Barta and Temple with polynomials for a quadratic-plus-quartic potential in a disc

(a) A particle in the unit disc, with ψ = 0 on the boundary, has H = −∇² + V with V = 4r² + 2r⁴ (ħ²/2m = 1). E₀ is its lowest energy. Enclose E₀.
(b) As in (a), with V = 12r² + 2r⁴.
(c) As in (a), with V = 20r² + 2r⁴.

Bounds are rounded outwards (lower ones down, upper ones up), the second level without V is rounded down, and energy variances are rounded up. Gaps and percentages come from the rounded numbers as printed.

(a) The ground state has no node, so work among radial states. Here ∇²ψ = ψ″ + ψ′/r, with weight r.

If ψ > 0 inside, Barta's inequality gives E₀ ≥ inf U, where U = Hψ/ψ.

For ψ = (1 − r²)(1 − r²/3) = 1 − 4r²/3 + r⁴/3, Hψ = 16/3 − 4r²/3 − 10r⁴/3 − 4r⁶/3 + 2r⁸/3, and
  (3 − r²)(U − 16/3) = 52r²/3 + 2r⁴ − 2r⁶ = 2r⁴(1 − r²) + 52r²/3 ≥ 0
so E₀ ≥ 16/3 > 5.3333.

For ψ = (1 − r²)(1 − 17r²/25 + r⁴/4) = 1 − 42r²/25 + 93r⁴/100 − r⁶/4, Hψ = 168/25 − 272r²/25 + 107r⁴/25 + 9r⁶/25 + 43r⁸/50 − r¹⁰/2, and
  (1 − r)(1 + r)(100 − 68r² + 25r⁴)(U − 67/10) = 2 + 188r²/5 − 1951r⁴/10 + 407r⁶/2 + 86r⁸ − 50r¹⁰ = r²(r² − 5/12)²[(1 − r²)(17/3 + 50r²) + 5843/24] + (649/135)(r² − 3/5)² + 101/375 + 1133r²/9600 ≥ 0
so E₀ ≥ 67/10 = 6.7.

Without V the second level of this sector is j² > 30, with j the second zero of the Bessel function of order 0. As
  V = 4r² + 2r⁴ ≥ 0
H's second level is E₁ ≥ 30 = ρ. If E₁ ≥ ρ, then (H − E₀)(H − ρ) ≥ 0, so a state of mean energy η < ρ and variance σ² gives Temple's bounds η − σ²/(ρ − η) ≤ E₀ ≤ η.

For ψ = 1 − 7r²/4 + r⁴ − r⁶/4, (H − 7)ψ = r²/4 − 3r⁴ + 9r⁶/4 + r⁸ − r¹⁰/2. Averaging over the normalized measure, ⟨rⁿ⟩ = 2/(n + 2). Then
  ‖ψ‖² = ⟨1 − 7r²/2 + 81r⁴/16 − 4r⁶ + 15r⁸/8 − r¹⁰/2 + r¹²/16⟩ = 1 − 7/4 + 27/16 − 1 + 3/8 − 1/12 + 1/112 = 5/21
  (ψ, (H − 7)ψ) = ⟨r²/4 − 55r⁴/16 + 31r⁶/4 − 6r⁸ + 3r¹⁰/4 + 21r¹²/16 − 3r¹⁴/4 + r¹⁶/8⟩ = 1/8 − 55/48 + 31/16 − 6/5 + 1/8 + 3/16 − 3/32 + 1/72 = −73/1440
  ‖(H − 7)ψ‖² = ⟨r⁴/16 − 3r⁶/2 + 81r⁸/8 − 13r¹⁰ − 19r¹²/16 + 15r¹⁴/2 − 5r¹⁶/4 − r¹⁸ + r²⁰/4⟩ = 1/48 − 3/8 + 81/40 − 13/6 − 19/112 + 15/16 − 5/36 − 1/10 + 1/44 = 3097/55440
so η = 7 + (−73/1440)/(5/21) = 16289/2400 and σ² = (3097/55440)/(5/21) − (511/2400)² < 0.19. Thus E₀ ≥ 16289/2400 − 0.19/(30 − 16289/2400) > 6.7788.

So 6.7788 ≤ E₀ ≤ 6.7871, a gap of 0.14% of the kinetic energy (5.81). Numerically (uncertified) E₀ ≈ 6.78159. On the same scale the lower bounds 5.3333, 6.7000 and 6.7788 miss it by 25%, 1.4% and 0.048%, and the upper by 0.095%.

(b) For ψ = (1 − r²)(1 − r²/3) = 1 − 4r²/3 + r⁴/3, Hψ = 16/3 + 20r²/3 − 14r⁴ + 4r⁶/3 + 2r⁸/3, and
  (3 − r²)(U − 16/3) = 124r²/3 − 6r⁴ − 2r⁶ = r²(1 − r²)(8 + 2r²) + 100r²/3 ≥ 0
so E₀ ≥ 16/3 > 5.3333.

For ψ = (1 − r²)(1 − r² + r⁴/2) = 1 − 2r² + 3r⁴/2 − r⁶/2, Hψ = 8 − 12r² − 4r⁴ + 14r⁶ − 3r⁸ − r¹⁰, and
  (1 − r)(1 + r)(2 − 2r² + r⁴)(U − 8) = 8r² − 32r⁴ + 36r⁶ − 6r⁸ − 2r¹⁰ = r²(r² − 1/2)²[(1 − r²)(10 + 2r²) + 14] + (9/2)r²(r² − 2/3)² ≥ 0
so E₀ ≥ 8.

As
  V = 12r² + 2r⁴ ≥ 0
H's second level is E₁ ≥ 30 = ρ.

For ψ = 1 − 2r² + 7r⁴/5 − 2r⁶/5, (H − 8)ψ = 28r²/5 − 94r⁴/5 + 16r⁶ − 2r⁸ − 4r¹⁰/5. Averaging over the normalized measure, ⟨rⁿ⟩ = 2/(n + 2). Then
  ‖ψ‖² = ⟨1 − 4r² + 34r⁴/5 − 32r⁶/5 + 89r⁸/25 − 28r¹⁰/25 + 4r¹²/25⟩ = 1 − 2 + 34/15 − 8/5 + 89/125 − 14/75 + 4/175 = 188/875
  (ψ, (H − 8)ψ) = ⟨28r²/5 − 30r⁴ + 1536r⁶/25 − 1564r⁸/25 + 828r¹⁰/25 − 38r¹²/5 − 8r¹⁴/25 + 8r¹⁶/25⟩ = 14/5 − 10 + 384/25 − 1564/125 + 138/25 − 38/35 − 1/25 + 8/225 = 613/7875
  ‖(H − 8)ψ‖² = ⟨784r⁴/25 − 5264r⁶/25 + 13316r⁸/25 − 624r¹⁰ + 8056r¹²/25 − 848r¹⁴/25 − 108r¹⁶/5 + 16r¹⁸/5 + 16r²⁰/25⟩ = 784/75 − 1316/25 + 13316/125 − 104 + 8056/175 − 106/25 − 12/5 + 8/25 + 16/275 = 3286/28875
so η = 8 + (613/7875)/(188/875) = 14149/1692 and σ² = (3286/28875)/(188/875) − (613/1692)² < 0.399. Thus E₀ ≥ 14149/1692 − 0.399/(30 − 14149/1692) > 8.3438.

So 8.3438 ≤ E₀ ≤ 8.3623, a gap of 0.31% of the kinetic energy (5.97). Numerically (uncertified) E₀ ≈ 8.35679. On the same scale the lower bounds 5.3333, 8.0000 and 8.3438 miss it by 51%, 6.0% and 0.22%, and the upper by 0.092%.

(c) For ψ = (1 − r²)(1 − 13r²/10 + 9r⁴/10) = 1 − 23r²/10 + 11r⁴/5 − 9r⁶/10, Hψ = 46/5 − 76r²/5 − 58r⁴/5 + 197r⁶/5 − 68r⁸/5 − 9r¹⁰/5, and
  (1 − r)(1 + r)(10 − 13r² + 9r⁴)(U − 109/12) = 7/6 + 683r²/12 − 1895r⁴/6 + 1903r⁶/4 − 136r⁸ − 18r¹⁰ = r²(r² − 5/12)²[(1 − r²)(169 + 18r²) + 4417/24] + (55/12)(r² − 1/2)² + 1/48 + 719r²/3456 ≥ 0
so E₀ ≥ 109/12 > 9.083.

As
  V = 20r² + 2r⁴ ≥ 0
H's second level is E₁ ≥ 30 = ρ.

For ψ = 1 − 13r²/6 + 5r⁴/3 − r⁶/2, (H − 10)ψ = −4/3 + 15r² − 40r⁴ + 34r⁶ − 20r⁸/3 − r¹⁰. Averaging over the normalized measure, ⟨rⁿ⟩ = 2/(n + 2). Then
  ‖ψ‖² = ⟨1 − 13r²/3 + 289r⁴/36 − 74r⁶/9 + 89r⁸/18 − 5r¹⁰/3 + r¹²/4⟩ = 1 − 13/6 + 289/108 − 37/18 + 89/90 − 5/18 + 1/28 = 379/1890
  (ψ, (H − 10)ψ) = ⟨−4/3 + 161r²/9 − 1345r⁴/18 + 439r⁶/3 − 309r⁸/2 + 811r¹⁰/9 − 467r¹²/18 + 5r¹⁴/3 + r¹⁶/2⟩ = −4/3 + 161/18 − 1345/54 + 439/12 − 309/10 + 811/54 − 467/126 + 5/24 + 1/18 = −31/840
  ‖(H − 10)ψ‖² = ⟨16/9 − 40r² + 995r⁴/3 − 3872r⁶/3 + 23740r⁸/9 − 8752r¹⁰/3 + 4978r¹²/3 − 1120r¹⁴/3 − 212r¹⁶/9 + 40r¹⁸/3 + r²⁰⟩ = 16/9 − 20 + 995/9 − 968/3 + 4748/9 − 4376/9 + 4978/21 − 140/3 − 212/81 + 4/3 + 1/11 = 1172/6237
so η = 10 + (−31/840)/(379/1890) = 14881/1516 and σ² = (1172/6237)/(379/1890) − (279/1516)² < 0.904. Thus E₀ ≥ 14881/1516 − 0.904/(30 − 14881/1516) > 9.771.

So 9.771 ≤ E₀ ≤ 9.816, a gap of 0.72% of the kinetic energy (6.22). Numerically (uncertified) E₀ ≈ 9.8035. On the same scale the lower bounds 9.083 and 9.771 miss it by 12% and 0.52%, and the upper by 0.20%.